Three-index conditions on a few orbitals: formaldoxime (H₂CNOH), (8e, 8o)

The model geometry is planar Cs, with these bond lengths in Å: C–N 1.26; N–O 1.39; C–H1 1.09; C–H2 1.08; O–H3 0.97. Angles: O–N–C 116°, H1–C–N 124°, H2–C–N 116°, H3–O–N 105°. Dihedrals: O–N–C–H1 0°, H3–O–N–C 180°. H is the Coulomb Hamiltonian of 8 electrons in the 8 natural orbitals of a ¹A′ CASSCF/cc-pVDZ solution, with 8 inner orbitals (7 a′, 1 a″) kept full. This finite model is defined by its integrals in double precision, and its lower bounds say nothing about the continuum.

Orbitals (Cs labels; main atomic weights):
1 (a′): σ(C–H2); H2 1s 42%, C 2p 40%
2 (a′): σ(O–H3); O 2p 64%, H3 1s 28%
3 (a′): σ(N–O); O 2p 55%, N 2p 38%
4 (a″): π(C–N); N 2p 51%, C 2p 48%
5 (a″): π*(C–N); C 2p 52%, N 2p 46%
6 (a′): σ*(N–O); N 2p 42%, O 2p 33%
7 (a′): σ*(O–H3); H3 1s 59%, O 2p 23%, non-valence 10%
8 (a′): σ*(C–H2); H2 1s 52%, C 2p 25%

The determinant Φ with occupations |22220000⟩ lies at −168.8560 hartree. E is H's lowest singlet eigenvalue, in millihartree (mEh) from there, and −E will be called the correlation energy. On which orbitals must T1 and T2′ be imposed to mend the DQG lower bound?

Energy bounds are rounded outwards (lower ones down, upper ones up). The gaps and percentages that follow come from the printed numbers.

⟨H⟩ is linear in the one- and two-electron density matrices (the moments), so its minimum under conditions that every state obeys is a lower bound, here certified in interval arithmetic. The minimizing moments are called the optimum. With annihilators a, occupations n = a†a and their total N, ⟨B†B⟩ ≥ 0 for any linear combination B of monomials aa (D), a†a† (Q) or a†a (G). For aaa (T1) or a†aa (T2), the three-electron terms cancel in ⟨B†B + BB†⟩ ≥ 0. T2′ is ⟨B†B + CC†⟩ ≥ 0, where C is of type a†aa and B adds single annihilators to it. The moments are spin-invariant, and obey the sum rules ⟨X(N − 8)⟩ = ⟨XS_z⟩ = 0 for X = 1 or a†a.

Full CI (924 ¹A′ functions) gives a state Ψ with the leading weights |22220000⟩ 0.920, |22202000⟩ 0.040, |22020200⟩ 0.013, |20220020⟩ 0.0079, |02220002⟩ 0.0067, |21120110⟩ 0.0035 and occupations 1.981, 1.977, 1.964, 1.913, 0.087, 0.036, 0.023, 0.018. Ψ proves E ≤ −115.254 and is numerically exact, so a lower bound's gap to that is its own slack. DQG gives E ≥ −124.01 in 0.4 s, a gap of 8.756 mEh, or 7.6% of the correlation energy.

Restricted to k orbitals, T1 and T2′ are matrices with one row for each operator, or k(2k² − k + 1) spin-adapted rows. The DQG optimum, with (uncertified) occupations 1.979, 1.975, 1.961, 1.908, 0.092, 0.039, 0.025, 0.021, violates them by over 10⁻⁵ on 14 of the 28 pairs, 55 of the 56 triples and 70 of the 70 quadruples of orbitals. An eigenvalue is the least value of a condition's mean square over B with coefficients of norm 1. Each line below adds the conditions on one of the most violated sets to DQG, or on all sets of a size at once, as separate matrices.
orbitals | rows | lowest eigenvalue | E ≥ | DQG gap closed
{1,5} | 14 | −0.0018 | −123.94 | 0.8%
{4,8} | 14 | −0.0017 | −123.98 | 0.3%
{1,2,7} | 48 | −0.0059 | −124.01 | 0%
{1,2,8} | 48 | −0.0052 | −124.01 | 0%
{4,6,8} | 48 | −0.0047 | −123.90 | 1.3%
{3,4,5,6} | 116 | −0.0083 | −122.67 | 15%
{1,2,3,8} | 116 | −0.0081 | −123.81 | 2.3%
{1,2,6,8} | 116 | −0.0076 | −123.86 | 1.7%
{1,2,6,7} | 116 | −0.0073 | −123.76 | 2.9%
all pairs | 392 | – | −123.86 | 1.7%
all triples | 2688 | – | −122.83 | 13%
all quadruples | 8120 | – | −119.09 | 56%

Now grow the best of those quadruples, 3 [σ(N–O)], 4 [π(C–N)], 5 [π*(C–N)] and 6 [σ*(N–O)], by adding each time the orbital that exposes the lowest eigenvalue. The DQG optimum violates T1 on the set. Take B₁ = a₅↓a₅↑a₃↑ and B₂ = a₆↓a₅↑a₄↑ (braces are anticommutators).
rounded mean of | Ψ | DQG
{B₁†, B₁} = n₃↑n₅↑n₅↓ + (1−n₃↑)(1−n₅↑)(1−n₅↓) = 1 − n₃↑ − n₅↑ − n₅↓ + n₃↑n₅↑ + n₃↑n₅↓ + n₅↑n₅↓ | 0.0567 | 0.0521
{B₂†, B₂} = n₄↑n₅↑n₆↓ + (1−n₄↑)(1−n₅↑)(1−n₆↓) | 0.0008 | −0.0005
{B₁†, B₂} = [n₅↑ + (1−n₅↑)]a†₃↑a†₅↓a₆↓a₄↑ = a†₃↑a†₅↓a₆↓a₄↑ | 0.0050 | 0.0108
The last column's −0.0005 for B₂ is already impossible, and the cross term makes it worse. For B = B₁ − 3B₂, ⟨B†B + BB†⟩ = 0.0521 − 9×0.0005 − 6×0.0108 = −0.0172, against 0.0339 in Ψ.
The DQG optimum violates T2′ on the set. Take B₁ = a†₆↓a₅↑a₃↑ and B₂ = a†₅↓a₅↑a₄↑.
rounded mean of | Ψ | DQG
{B₁†, B₁} = n₃↑n₅↑(1−n₆↓) + (1−n₃↑)(1−n₅↑)n₆↓ = n₆↓ + n₃↑n₅↑ − n₃↑n₆↓ − n₅↑n₆↓ | 0.0554 | 0.0523
{B₂†, B₂} = n₄↑n₅↑(1−n₅↓) + (1−n₄↑)(1−n₅↑)n₅↓ | 0.0011 | −0.0002
{B₁†, B₂} = −[n₅↑ + (1−n₅↑)]a†₃↑a†₅↓a₆↓a₄↑ = −a†₃↑a†₅↓a₆↓a₄↑ | −0.0050 | −0.0108
The last column's −0.0002 for B₂ is already impossible, and the cross term makes it worse. For B = B₁ + 3B₂, ⟨B†B + BB†⟩ = 0.0523 − 9×0.0002 − 6×0.0108 = −0.0143, against 0.0353 in Ψ. With 116 rows on {3,4,5,6} (0.4 s), E ≥ −122.67: 15% of the DQG gap is closed.

Adding orbital 1, 2, 7 or 8 would expose an eigenvalue of −0.0043, −0.0032, −0.0054 or −0.0053, so 7 [σ*(O–H3)] is next. The previous optimum violates T1 on the enlarged set. Take B₁ = a₇↑a₆↑a₃↑ and B₂ = a₆↑a₅↑a₄↑.
rounded mean of | Ψ | optimum
{B₁†, B₁} = n₃↑n₆↑n₇↑ + (1−n₃↑)(1−n₆↑)(1−n₇↑) = 1 − n₃↑ − n₆↑ − n₇↑ + n₃↑n₆↑ + n₃↑n₇↑ + n₆↑n₇↑ | 0.0006 | 0.0006
{B₂†, B₂} = n₄↑n₅↑n₆↑ + (1−n₄↑)(1−n₅↑)(1−n₆↑) | 0.0003 | 0.0002
{B₁†, B₂} = −[n₆↑ + (1−n₆↑)]a†₃↑a†₇↑a₅↑a₄↑ = −a†₃↑a†₇↑a₅↑a₄↑ | 0.0000 | 0.0015
In the last column the cross term's size exceeds the Cauchy–Schwarz limit √(0.0006×0.0002) = 0.0003. For B = B₁ − B₂, ⟨B†B + BB†⟩ = 0.0006 + 0.0002 − 2×0.0015 = −0.0022, against 0.0009 in Ψ.
The previous optimum violates T2′ on the enlarged set. Take B₁ = a†₃↓a₇↑a₃↑ and B₂ = a†₃↓a₅↑a₄↑.
rounded mean of | Ψ | optimum
{B₁†, B₁} = n₃↑(1−n₃↓)n₇↑ + (1−n₃↑)n₃↓(1−n₇↑) = n₃↓ − n₃↑n₃↓ + n₃↑n₇↑ − n₃↓n₇↑ | 0.00389 | 0.00384
{B₂†, B₂} = (1−n₃↓)n₄↑n₅↑ + n₃↓(1−n₄↑)(1−n₅↑) | 0.00039 | 0.00016
{B₁†, B₂} = [(1−n₃↓) + n₃↓]a†₃↑a†₇↑a₅↑a₄↑ = a†₃↑a†₇↑a₅↑a₄↑ | 0.00001 | −0.00150
In the last column the cross term's size exceeds the Cauchy–Schwarz limit √(0.00384×0.00016) = 0.00078. For B = B₁ + 2B₂, ⟨B†B + BB†⟩ = 0.00384 + 4×0.00016 − 4×0.00150 = −0.00152, against 0.00549 in Ψ. With 230 rows on {3,4,5,6,7} (0.6 s), E ≥ −122.42: 18% of the DQG gap is closed.

Adding orbital 1, 2 or 8 would expose an eigenvalue of −0.0046, −0.0048 or −0.0055, so 8 [σ*(C–H2)] is next. The previous optimum violates T1 on the enlarged set. Take B₁ = a₈↑a₄↓a₃↑ and B₂ = a₆↑a₄↓a₃↑.
rounded mean of | Ψ | optimum
{B₁†, B₁} = n₃↑n₄↓n₈↑ + (1−n₃↑)(1−n₄↓)(1−n₈↑) = 1 − n₃↑ − n₄↓ − n₈↑ + n₃↑n₄↓ + n₃↑n₈↑ + n₄↓n₈↑ | 0.0092 | 0.0049
{B₂†, B₂} = n₃↑n₄↓n₆↑ + (1−n₃↑)(1−n₄↓)(1−n₆↑) | 0.0014 | 0.0012
{B₁†, B₂} = [n₃↑n₄↓ − (1−n₃↑)(1−n₄↓)]a†₈↑a₆↑ = −(1 − n₃↑ − n₄↓)a†₈↑a₆↑ | −0.0013 | −0.0035
In the last column the cross term's size exceeds the Cauchy–Schwarz limit √(0.0049×0.0012) = 0.0024. For B = B₁ + 2B₂, ⟨B†B + BB†⟩ = 0.0049 + 4×0.0012 − 4×0.0035 = −0.0043, against 0.0096 in Ψ.
The previous optimum violates T2′ on the enlarged set. Take B₁ = a†₅↓a₈↑a₃↑ and B₂ = a†₅↓a₆↑a₃↑.
rounded mean of | Ψ | optimum
{B₁†, B₁} = n₃↑(1−n₅↓)n₈↑ + (1−n₃↑)n₅↓(1−n₈↑) = n₅↓ − n₃↑n₅↓ + n₃↑n₈↑ − n₅↓n₈↑ | 0.0087 | 0.0040
{B₂†, B₂} = n₃↑(1−n₅↓)n₆↑ + (1−n₃↑)n₅↓(1−n₆↑) | 0.0009 | 0.0004
{B₁†, B₂} = [n₃↑(1−n₅↓) − (1−n₃↑)n₅↓]a†₈↑a₆↑ = (n₃↑ − n₅↓)a†₈↑a₆↑ | −0.0013 | −0.0034
In the last column the cross term's size exceeds the Cauchy–Schwarz limit √(0.0040×0.0004) = 0.0013. For B = B₁ + B₂, ⟨B†B + BB†⟩ = 0.0040 + 0.0004 − 2×0.0034 = −0.0024, against 0.0070 in Ψ. With 402 rows on {3,4,5,6,7,8} (0.9 s), E ≥ −121.64: 27% of the DQG gap is closed.

Adding orbital 1 or 2 would expose an eigenvalue of −0.011 or −0.0097, so 1 [σ(C–H2)] is next. With 644 rows on {1,3,4,5,6,7,8} (2.3 s), E ≥ −117.92: 70% of the DQG gap is closed.

Orbital 2 [σ(O–H3)] comes last. With 968 rows on {1,2,3,4,5,6,7,8} (5.9 s), E ≥ −115.517: 97% of the DQG gap is closed, and 0.263 mEh (0.23% of the correlation energy) is left.

Leaving one orbital out loses part of the full gain, from DQG to T1 and T2′ on all orbitals:
orbital | occupation in Ψ | E ≥ | share of the full gain lost
1 [σ(C–H2)] | 1.981 | −119.37 | 45%
2 [σ(O–H3)] | 1.977 | −117.92 | 28%
3 [σ(N–O)] | 1.964 | −120.10 | 54%
4 [π(C–N)] | 1.913 | −119.33 | 45%
5 [π*(C–N)] | 0.087 | −119.41 | 46%
6 [σ*(N–O)] | 0.036 | −120.50 | 59%
7 [σ*(O–H3)] | 0.023 | −118.22 | 32%
8 [σ*(C–H2)] | 0.018 | −119.15 | 43%

So 7 of the 8 orbitals, with 67% of the rows, bring 72% of what all 8 gain.